The scattering length of the potential r e^(−r) + 12e^(−3r) in the s wave, bounded by its Born series

In the continuum in three dimensions, H = −∇² + g v(r) (ħ = 1, mass ½), with v(r) = r e^(−r) + 12e^(−3r). At zero energy and ℓ = 0 the radial function R approaches 1 − a/r. How tightly do N Born terms confine a at g = 6 and g = −0.29, and what changes with v multiplied by e^(−r)?

Bounds are rounded outwards (lower ones down, upper ones up), as is the limit on the eigenvalues x, but coefficients in formulas go to the nearest. Percentages, except shares of μ, come from the printed numbers.

Expand r R = Σ(−g)ⁿfₙ from the free solution f₀ = r. Later orders are bounded and solve −fₙ₊₁″ = v fₙ with fₙ₊₁(0) = 0. Then a = m₀g − m₁g² + m₂g³ − …, with mₙ = fₙ₊₁(∞).

v f₀ = r²e^(−r) + 12r e^(−3r)
f₁ = 62/9 − (6 + 4r + r²)e^(−r) − (8/9 + 4r/3)e^(−3r)
m₀ = 62/9 ≈ 6.888889
v f₁ = 62r e^(−r)/9 − (6r + 4r² + r³)e^(−2r) + 248e^(−3r)/3 − (72 + 440r/9 + 40r²/3)e^(−4r) − (32/3 + 16r)e^(−6r)
f₂ = 5369/432 − (124/9 + 62r/9)e^(−r) + (15/4 + 37r/8 + 7r²/4 + r³/4)e^(−2r) − 248e^(−3r)/27 + (913/144 + 35r/9 + 5r²/6)e^(−4r) + (4/9 + 4r/9)e^(−6r)
m₁ = 5369/432 ≈ 12.42824
m₂ ≈ 24.96044, m₃ ≈ 51.20995, m₄ ≈ 105.6075, m₅ ≈ 218.0762, m₆ ≈ 450.4762

These are moments of a positive measure μ on the eigenvalues x of the Birman–Schwinger kernel K = √v (−∇²)⁻¹ √v, and a = ∫ g dμ/(1 + gx). Here Tr K = 10/3 ≈ 3.3333 and Tr K² = 167/36 ≈ 4.6389, which exceeds each x², so 0 < x < 1/0.46. For g > −0.46, Jensen's inequality for dμ shows that (62g/9)/(1 + 5369g/2976) is below a for repulsion and above it for attraction. For x dμ it gives a ≤ 62g/9 − (5369g²/432)/(1 + 2.00836g). For (1 − 0.46x)dμ, whose mean is (m₁ − 0.46m₂)/(m₀ − 0.46m₁) ≈ 0.807613, it gives a ≥ 1.86460g/(1 + 0.807613g) + 5.02429g/(1 + 50g/23). With m₀m₂ − m₁² ≈ 17.489, m₀m₃ − m₁m₂ ≈ 42.565 and m₁m₃ − m₂² ≈ 13.426, the two-point Gauss rule sharpens the first formula to (62g/9 + 4.33865g²)/(1 + 2.43390g + 0.767715g²). Decimals are shown rounded, while these formulas, the Born sums and the bounds use unrounded ones. The tables use such rules for N moments, fixing nodes at the ends of the range as needed (Radau, Lobatto), and gaps are relative to a as found by direct integration.

At g = 6 the series diverges, its radius being below m₀/m₁ ≈ 0.5543:
N | Born sum | lower | upper | gap
1 | 41.33 | 2.94 | 41.4 | 794%
2 | −406.1 | 3.49 | 9.48 | 124%
3 | 4985 | 4.06 | 7.05 | 62%
4 | −61380 | 4.56 | 6.28 | 36%
5 | 759800 | 4.60 | 5.02 | 8.7%
6 | −9415000 | 4.816 | 4.99 | 3.6%
7 | 1.167×10⁸ | 4.819 | 4.8496 | 0.63%
Direct integration (uncertified) gives 4.8412, so the upper bound has 84% of the slack at N = 4.

At g = −0.29 the sector has no bound state, since 0.29 < 0.46:
N | Born sum | lower | upper | gap
1 | −1.998 | −5.41 | −1.99 | 75%
2 | −3.043 | −4.83 | −4.18 | 14%
3 | −3.652 | −4.649 | −4.500 | 3.3%
4 | −4.014 | −4.588 | −4.5518 | 0.79%
5 | −4.231 | −4.5572 | −4.55400 | 0.070%
6 | −4.360 | −4.55429 | −4.5541153 | 0.0038%
Direct integration (uncertified) gives −4.5541175, so the four-term sum misses by 12% and the Gauss rule by 0.051%.

With v multiplied by e^(−r):
v f₀ = r²e^(−2r) + 12r e^(−4r)
f₁ = 3/4 − (3/8 + r/2 + r²/4)e^(−2r) − (3/8 + 3r/4)e^(−4r)
m₀ = 3/4 = 0.75
v f₁ = 3r e^(−2r)/4 + (9 − 3r/8 − r²/2 − r³/4)e^(−4r) − (9/2 + 51r/8 + 15r²/4)e^(−6r) − (9/2 + 9r)e^(−8r)
f₂ = 1907/4608 − (3/16 + 3r/16)e^(−2r) − (273/512 − 37r/512 − 7r²/128 − r³/64)e^(−4r) + (29/144 + 71r/288 + 5r²/48)e^(−6r) + (27/256 + 9r/64)e^(−8r)
m₁ = 1907/4608 ≈ 0.4138455
m₂ ≈ 0.2634701, m₃ ≈ 0.1716985
Now Tr K = 1 and Tr K² = 1049/2304 ≈ 0.45530, so 0 < x < 1/1.48. For g > −1.48, 0.185157g/(1 + 0.173878g) + 0.564843g/(1 + 25g/37) ≤ a ≤ 3g/4 − (1907g²/4608)/(1 + 0.636639g). At g = 6 that is 1.214 ≤ a ≤ 1.41, around the integrated 1.283, a gap of 15% instead of 62%. The Gauss rule (3g/4 + 0.148285g²)/(1 + 0.749508g + 0.0622803g²) gives a ≥ 1.271. Numerically, the largest x is 1/1.526 instead of 1/0.4840, and its share of μ 81% instead of 84%.